Delsarte–Yudin bounds for 80 axes on ℝP⁹ with the Riesz repulsion 1/r²

N = 80 undirected axes in ℝ¹⁰ act as classical particles. Two at an angle θ have the distance r = sin θ. The energy E sums 1/r² over all 3160 pairs, and E₀ is its minimum.

Bounds are rounded outwards (lower ones down, upper ones up). Gaps come from the printed bounds, and shares of the gap are rounded so that they add up.

With t = cos²θ, a pair has f(t) = 1/(1 − t). The zonal polynomials of ℝP⁹ are P₁ = (10t − 1)/9, P₂ = (56t² − 24t + 1)/33, P₃ = (1344t³ − 1120t² + 210t − 5)/429, P₄ = (8448t⁴ − 10752t³ + 4032t² − 448t + 7)/1287, … By the addition theorem, each structure factor S_k = 1 + (1/40) Σ_pairs P_k(t) is a sum of squares. For h = Σ c_k P_k,
E = 3200 c₀ − 40 h(1) + Σ_pairs (f − h) + 40 Σ_(k≥1) c_k S_k,
so E₀ ≥ 3200 c₀ − 40 h(1) if h ≤ f and c₁, c₂, … ≥ 0.

Where should h touch f? The uniform moments are ⟨t^j⟩ = 1/10, 1/40, 1/112, … If S₁ to S_m vanished, a particle's 79 partners would have Σ t^j = 80⟨t^j⟩ − 1 = 7, 1, −2/7, … up to j = m. Rule m, the Gauss or Radau quadrature for these sums, puts w partners at each root t of a polynomial. As f's derivatives are nonnegative, its Hermite interpolant there is an h ≤ f. Each has c_k ≥ 0, and proves E₀ ≥ 40 Σ w f. The last column is the rule's own 1 + Σ w P_(m+1)(t), which no real configuration can make negative. All entries are calculated from the unrounded t and w.
m | polynomial | t (w) | f(t) | lower bound | S_(m+1)
1 | 79t − 7 | 0.089 (79) | 1.097 | 3467.2 | −0.64
2 | t(7t − 1) | 0 (30), 1/7 (49) | 1.000, 1.167 | 3486.66 | 1.3
At m = 3, 70t² + 69t − 7 has a root outside (0, 1). Rule 2 has S₄ = 1.1, S₅ = 0.82, S₆ = 1.2, S₇ = 0.91, S₈ = 1.0, and nothing negative up to k = 14, so by duality those degrees add nothing.

For an explicit h of degree 2, round the nodes to 0, 0.15, 0.15 (doubled where h is tangent). Calculated unrounded and shown to 5 decimals, f's divided differences are
order 0: 1, 1.17647, 1.17647
order 1: 1.17647, 1.38408
order 2: 1.38408
h = 1 + 1.17647t + 1.38408t(t − 0.15)
= 1 + 0.96886t + 1.38408t²
= 1.13149 + 1.40583 P₁ + 0.81562 P₂.
Here f − h = t(t − 0.15)² f⁽³⁾(ξ)/6 ≥ 0, h(1) = 3.35294 and E₀ ≥ 3486.6.

The best of 1000 numerical descents has, numerically, 80 inequivalent sites, with t from 0 to 0.257. Its verified energy gives 3486.66 ≤ E₀ ≤ 3487.93. Random positions average 3611.4, so the correlation energy (the amount that the upper bound saves) is 123.5. Relative to the correlation energy, the gap is 17% at degree 1 and 1.0% at 2.

Of the remaining gap of 1.27, Σ (f − h) supplies 90.9% (all shares are uncertified, and from unrounded values). Here the trial's pairs are assigned to the relaxed optimum's nearest shell in t:
r | partners, relaxed | partners, trial | share of gap
0.926 | 49.0 | 42.7 | 53.8%
1.000 | 30.0 | 36.3 | 37.1%
The S_k supply 9.1%. Forbidding P_k at degree 2 adds the last column to the relative gap. A 0 means zero within the solvers' tolerance.
k | c_k | relaxed S_k | trial S_k | share of gap | loss
1 | 1.40 | 0 | 2.9×10⁻⁵ | 0.1% | 264%
2 | 0.802 | 0 | 0.0035 | 9.0% | 16%

No slack term can exceed the gap, so a ground state has every r ≥ 0.51 (by interval bounds on the last f − h; the trial's least is 0.862) and S₁ ≤ 1.27/(40c₁) ≤ 0.023.